Linear He₃⁵⁺ along a magnetic field of 2.4e10 T

Nuclei of charges 2, 2 and 2 are fixed on the z axis at −0.1, 0 and 0.1, at distances r₁, r₂ and r₃ from the electron. In atomic units the nonrelativistic electron has H = ½(p + A)² − 50000 − 2/r₁ − 2/r₂ − 2/r₃, with A = 50000(−y, x, 0), so B = 100000, and the lowest Landau level is at 0. In the 3D continuum, enclose E, the lowest level with L_z = −3.

Bounds, including those on constants and percentages, are rounded outwards (lower ones down, upper ones up), as are the least and greatest depths. Gaps and percentages come from the printed numbers.

A share 0.0034 of p²/2 holds the united charge's level n = 4 at −1.125/0.0034, and lowers the Landau level by 200000(1 − √0.9966) ≈ 340.3, so E ≥ −672.

The Landau level n costs 100000n. Let Vₙ(z) be the attraction's element between levels 0 and n. A unit charge at the origin has V₀ = √50000·[(15 − 18ζ² + 12ζ⁴ − 8ζ⁶)g + 30ζ − 16ζ³ + 8ζ⁵]/48, with ζ = √50000·|z| and g = √π exp(ζ²) erfc ζ. That peaks at (5/16)√(50000π) ≤ 123.9, where (Vₙ/V₀)² = 1/16, 9/640 and 5/1024 for n = 1, 2, 3, and falls as 1/|z| − 0.00004/|z|³. On n ≥ 1, a computed matrix norm gives 1/r ≤ 0.43n√B, so the attraction uses at most 6·0.43/√100000 ≤ 0.0082 of those levels' cost. Completing the square on them puts E between the lowest levels of the 1D wells V₀ (of all the nuclei) and
  W = V₀ + Y/0.9918,  Y = Σ Vₙχₙ over all n ≥ 1.
Freezing z gives χₙ = Vₙ/(100000n), and Schur's test allows the smoothed χₙ = (100000n + ½p_z²)⁻¹Vₙ. The table's Y is summed from unrounded Vₙ.
z | axial attraction | V₀ | V₁ | V₂ | frozen Y | smoothed Y
0 | ∞ | 288 | 62.0 | 29 | 0.044 | 0.038
0.05 | 93.3 | 92.1 | 0.616 | 0.011 | 3.8e-6 | 3.9e-6
0.1 | ∞ | 278 | 62.0 | 29 | 0.044 | 0.038
0.10225 | 918 | 266 | 54.0 | 23 | 0.033 | 0.030
0.1045 | 473 | 241 | 39.4 | 14 | 0.017 | 0.017
0.109 | 250 | 189 | 18.3 | 4.2 | 0.0034 | 0.0039
0.118 | 137 | 126 | 4.70 | 0.48 | 2.2e-4 | 2.5e-4
0.145 | 66.4 | 65.5 | 0.424 | 0.0090 | 1.8e-6 | 1.9e-6
0.28 | 23.5 | 23.5 | 0.00937 | 1.1e-5 | 8.8e-10 | 8.8e-10

The nodes of u″ = −q²u, q² = 2(depth + ε), count the levels below ε. Take ε = −146 with the frozen W's greatest depth in each step, and ε = −91 with V₀'s least. Start from u′(0) = 0, by symmetry, and carry q and u′/u unrounded.
z | greatest | q | final u′/u | least | q | final u′/u
0 to 0.007 | 288 | 16.9 | −2.00 | 222 | 16.2 | −1.84
0.007 to 0.014 | 223 | 12.4 | −3.12 | 161 | 11.8 | −2.86
0.014 to 0.02 | 163 | 5.83 | −3.39 | 132 | 9.06 | −3.41
0.02 to 0.05 | 133 | 5.10i | −2.91 | 92 | 1.41 | −3.87
0.05 to 0.08 | 128 | 6.00i | −2.01 | 91.9 | 1.34 | −4.44
0.08 to 0.089 | 177 | 7.87 | −2.62 | 127 | 8.49 | −5.30
0.089 to 0.097 | 260 | 15.1 | −4.55 | 175 | 13.0 | −6.94
0.097 to 0.107 | 278 | 16.2 | −7.56 | 210 | 15.4 | −10.0
0.107 to 0.12 | 211 | 11.4 | −10.3 | 116 | 7.07 | −12.3
0.12 to 0.14 | 118 | 7.48i | −11.5 | 71.3 | 6.28i | −15.3
Beyond 0.14 the depths 71.6 and 0 add a node if u′/u < −12.2 and −13.5. With 0 and 1 nodes in z > 0, −146 ≤ E ≤ −91.

With fine steps, and χ₁ to χ_N smoothed and used in the trial f(z)(|0⟩ + Σχₙ|n⟩):
N | lower | upper | gap/binding | seconds
0 | −116.372 | −116.361 | 0.0095% | 0.8
1 | −116.3713 | −116.3643 | 0.0060% | 0.8
3 | −116.3713 | −116.3647 | 0.0057% | 0.8
10 | −116.3713 | −116.3647 | 0.0057% | 0.9
Relative gaps use the electron's binding energy at the best upper bound, 116.3647, or about 3170 eV. The adiabatic approximation, which keeps V₀ alone, has its level between −116.3676 and −116.3610. So the fine steps account for a gap of at most 0.0057%, and that approximation misses at most 0.0089% of the binding. The binding energy is overstated 5.8 times by the shared kinetic energy.

The adiabatic state has ⟨V₀⟩ ≈ 135 and √⟨z²⟩ ≈ 0.0863 (uncertified), and rms distance from the axis √(8/100000) ≈ 0.00894.

At spacing R the nuclei repel with 10/R:
R | E from | to | total from | to
0.025 | −188.476 | −188.465 | 211.524 | 211.535
0.05 | −156.642 | −156.633 | 43.358 | 43.367
0.075 | −133.272 | −133.264 | 0.061 | 0.070
0.1 | −116.372 | −116.364 | −16.372 | −16.364
0.15 | −94.166 | −94.160 | −27.500 | −27.493
0.2 | −80.549 | −80.543 | −30.549 | −30.543
0.4 | −57.827 | −57.822 | −32.827 | −32.822
These points don't bracket a minimum. A lone He⁺ with L_z = −3 has its lowest level between −44.572 and −44.567, below every total here.